Free energy of a mixed-spin Heisenberg cluster on a 2×3 square grid

Quantum spins a, c, d, f of size 3/2 and b, e of size 1 have H = ΣJ S·S′ = a·b + b·c + d·e + e·f − (a·d + b·e + c·f). With ħ and Boltzmann's constant 1, bound F = −T ln Z at T = 3.

Bounds are rounded outwards (lower ones down, upper ones up), and the gaps between them come from the printed numbers.

There are 4⁴ × 3² = 2304 states. With X = S(S + 1) = 15/4 and 2, the means mₙ of Hⁿ over them are m₁ = 0, m₂ = ΣJ²XX′/3 = (4×2×(15/4) + 2×(15/4)² + 2²)/3 = 497/24 and, with no triangles, m₃ = −ΣJ³XX′/6 = −(4×2×(15/4) − 2×(15/4)² − 2²)/6 = 17/48. Exact integer traces give the next ones as 29579/24, 5225/96, 43911247/384, 6070547/768.

Adding angular momenta, b·(a + c) ≥ −4, −a·d ≥ −9/4, −b·e ≥ −1, −c·f ≥ −9/4 and e·(d + f) ≥ −4, so H ≥ −27/2. Likewise b·(a + c) ≤ 3, −a·d ≤ 15/4, −b·e ≤ 2, −c·f ≤ 15/4 and e·(d + f) ≤ 3, so H ≤ 31/2.

Z/2304 is the mean over the spectrum of φ(x) = exp(−(1/3)x), whose derivatives alternate in sign. A Gauss, Radau or Lobatto rule replaces the spectrum by a few weighted nodes with the same first K moments. It fixes none, one or both of those two ends as nodes, and the others are the roots of an orthogonal polynomial. By Hermite's remainder it overestimates Z if it has a node at −27/2, and otherwise underestimates it.
K = 2: Radau gives (497/4871) φ(−27/2) + 0.8980 φ(497/324) ≈ 9.185 + 0.539, so F ≥ −30.051.
   Radau gives 0.920645 φ(−497/372) + (497/6263) φ(31/2) ≈ 1.4371 + 0.0005, so F ≤ −24.316.
K = 3: Lobatto gives 0.06054 φ(−27/2) + 0.8994 φ(0.2178) + 0.04009 φ(31/2) ≈ 5.450 + 0.836 + 0.0002, so F ≥ −28.743.
   Gauss, from the roots of 11928x² − 204x − 247009, gives 0.50094 φ(−4.5421) + 0.49906 φ(4.5592) ≈ 2.277 + 0.109, so F ≤ −25.836.
K = 4: Radau, from the roots of x² − 3.25552x − 15.7408, gives 0.0236036 φ(−27/2) + 0.63635 φ(−2.6606) + 0.340044 φ(5.9162) ≈ 2.125 + 1.545 + 0.047, so F ≥ −27.166.
   Radau, from the roots of x² + 2.72601x − 17.0435, gives 0.36312 φ(−5.7106) + 0.6231 φ(2.985) + 0.01381 φ(31/2) ≈ 2.436 + 0.230 + 8×10⁻⁵, so F ≤ −26.169.
K = 5: Lobatto, from the roots of x² − 0.5850x − 16.32, gives 0.015819 φ(−27/2) + 0.5118 φ(−3.758) + 0.4648 φ(4.343) + 0.007615 φ(31/2) ≈ 1.4240 + 1.7911 + 0.1093 + 4×10⁻⁵, so F ≥ −26.832.
   Gauss, from the roots of x³ − 0.03237x² − 59.51x + 0.3162, gives 0.1745 φ(−7.701) + 0.65205 φ(0.005313) + 0.17345 φ(7.728) ≈ 2.273 + 0.651 + 0.013, so F ≤ −26.459.
K = 6: Radau, from the roots of x³ − 4.997x² − 43.35x + 78.46, gives 0.0091093 φ(−27/2) + 0.31254 φ(−5.494) + 0.57534 φ(1.608) + 0.1030 φ(8.883) ≈ 0.820 + 1.951 + 0.337 + 0.005, so F ≥ −26.634.
   Radau, from the roots of x³ + 3.9719x² − 48.599x − 67.931, gives 0.113443 φ(−8.6725) + 0.598690 φ(−1.3044) + 0.284062 φ(6.0050) + 0.00380489 φ(31/2) ≈ 2.043 + 0.925 + 0.038 + 2×10⁻⁵, so F ≤ −26.529.

Twenty traces took 2 s. Gaps are relative to −T ln 2304 − F, which is 3.35 at the last row's midpoint, and K = 11 is skipped.
K | F ≥ | F ≤ | gap
6 | −26.634 | −26.529 | 3.1%
7 | −26.599 | −26.568 | 0.93%
8 | −26.5834 | −26.5762 | 0.21%
9 | −26.5810 | −26.5793 | 0.051%
10 | −26.58015 | −26.57982 | 0.0099%
12 | −26.580002 | −26.579991 | 0.00033%
13 | −26.5799977 | −26.5799959 | 5.4×10⁻⁵%
For the lower bound at K = 6, the bond-by-bond floor −31/2 gives −26.673, and the floor −12.91 from a certified diagonalization gives −26.624.

The susceptibility has χT = tr M²e^(−H/T)/Z, with M = ΣSᶻ. The same rules bound that trace, on the spectrum weighted by M², and it is divided by the opposite bound on Z. The mean of M² over all states is ΣX/3 = 19/3, that of M²H is (2/9)ΣJXX′ = −17/36, and higher powers of H give 3853/36, −14393/144, 806257/144, −7794257/576. With K = 12:
T | F ≥ | F ≤ | χT ≥ | χT ≤
12 | −93.770 | −93.769 | 6.297 | 6.298
6 | −48.168 | −48.167 | 6.153 | 6.154
3 | −26.581 | −26.579 | 5.812 | 5.813
3/2 | −17.684 | −17.678 | 5.70 | 5.74
3/4 | −14.86 | −14.68 | 5.00 | 7.59